A particle in a convex pentagon

The vertices are A(0, 0), B(5, 0), C(6, 1), D(5, 2) and E(0, 2). Bound the lowest eigenvalue λ of the continuum −∇² with hard walls.

Bounds are rounded outwards (lower ones down, upper ones up), and mean energies are rounded up. Gaps and errors come from the printed bounds.

Each side has a linear function d that vanishes on it, and a point's distance from it is d/|∇d|.

side | function | length | value at (2, 1) | length/distance
AB | d₁ = y | 5 | 1 | 5
BC | d₂ = y + 5 − x | √2 | 4 | 1/2
CD | d₃ = 7 − x − y | √2 | 4 | 1/2
DE | d₄ = 2 − y | 5 | 1 | 5
EA | d₅ = x | 2 | 2 | 1

The area is S = 11, the perimeter P = 14.828, and the last column adds up to Q = 12.000. As d₁ + d₄ = 2, the inradius is R ≤ 2/(1 + 1) ≤ 1.000. With j = 2.4048255… the first zero of J₀, the classical inequalities for convex regions give:

name | inequality | bound
Hersch | λ ≥ (π/2R)² | 2.467
Makai | λ ≥ (πP/4S)² | 1.120
Faber–Krahn | λ ≥ πj²/S | 1.651
Pólya–Szegő | λ ≤ j²Q/2S | 3.155
Pólya | λ ≤ (πP/2S)² | 4.484

Next, |∇ψ|² = (∂yψ)² + (∂xψ)². The longest chords in these directions are 2×(0, 1) (between E and A) and 6×(1, 0) (between C and (0, 1)). On a chord t×v, the squared derivative along v costs at least π²/t², so λ ≥ π²(1/4 + 1/36) ≥ 2.741.

Barta's bound is the infimum of −∇²φ/φ for a positive φ. With φ = d₁ d₄ d₅^0.5 that ratio is

0.25/d₅² + 2/(d₁d₄).

Exact Bernstein coefficients on 7 triangles show it to be at least 2. At (5.9991, 1.0002), where d = (1.0002, 0.0011, 0.0007, 0.9998, 5.9991), it is 2.007. This bound is below Hersch's.

Crouzeix–Raviart elements prove λ₂ ≥ 3.72, so Temple's bound is mean − variance/(3.72 − mean). The trial states are d₁d₂d₃d₄d₅ times a polynomial. The mean energy and variance below belong to the polynomial that is best for Temple, and Rayleigh's upper bound has its own.

degree | terms | mean | variance | Temple | Rayleigh | gap/Rayleigh | time
0 | 1 | 2.884 | 0.773 | 1.959 | 2.884 | 32% | 5 ms
1 | 3 | 2.818 | 0.656 | 2.090 | 2.812 | 26% | 6 ms
2 | 6 | 2.940 | 0.217 | 2.661 | 2.800 | 5.0% | 6 ms
4 | 15 | 2.9763 | 0.147 | 2.778 | 2.796 | 0.64% | 10 ms
6 | 28 | 2.984 | 0.1504 | 2.779 | 2.793 | 0.50% | 20 ms
8 | 45 | 2.978 | 0.1463 | 2.780 | 2.79223 | 0.44% | 30 ms

Lehmann–Goerisch with 411 quintic finite-element functions gives 2.791738 ≤ λ ≤ 2.791743. Measured from the latter, Temple's error at degree 8 is about 24 times Rayleigh's. At D, with 135.0°, ψ grows as r^1.33, but these polynomials as r².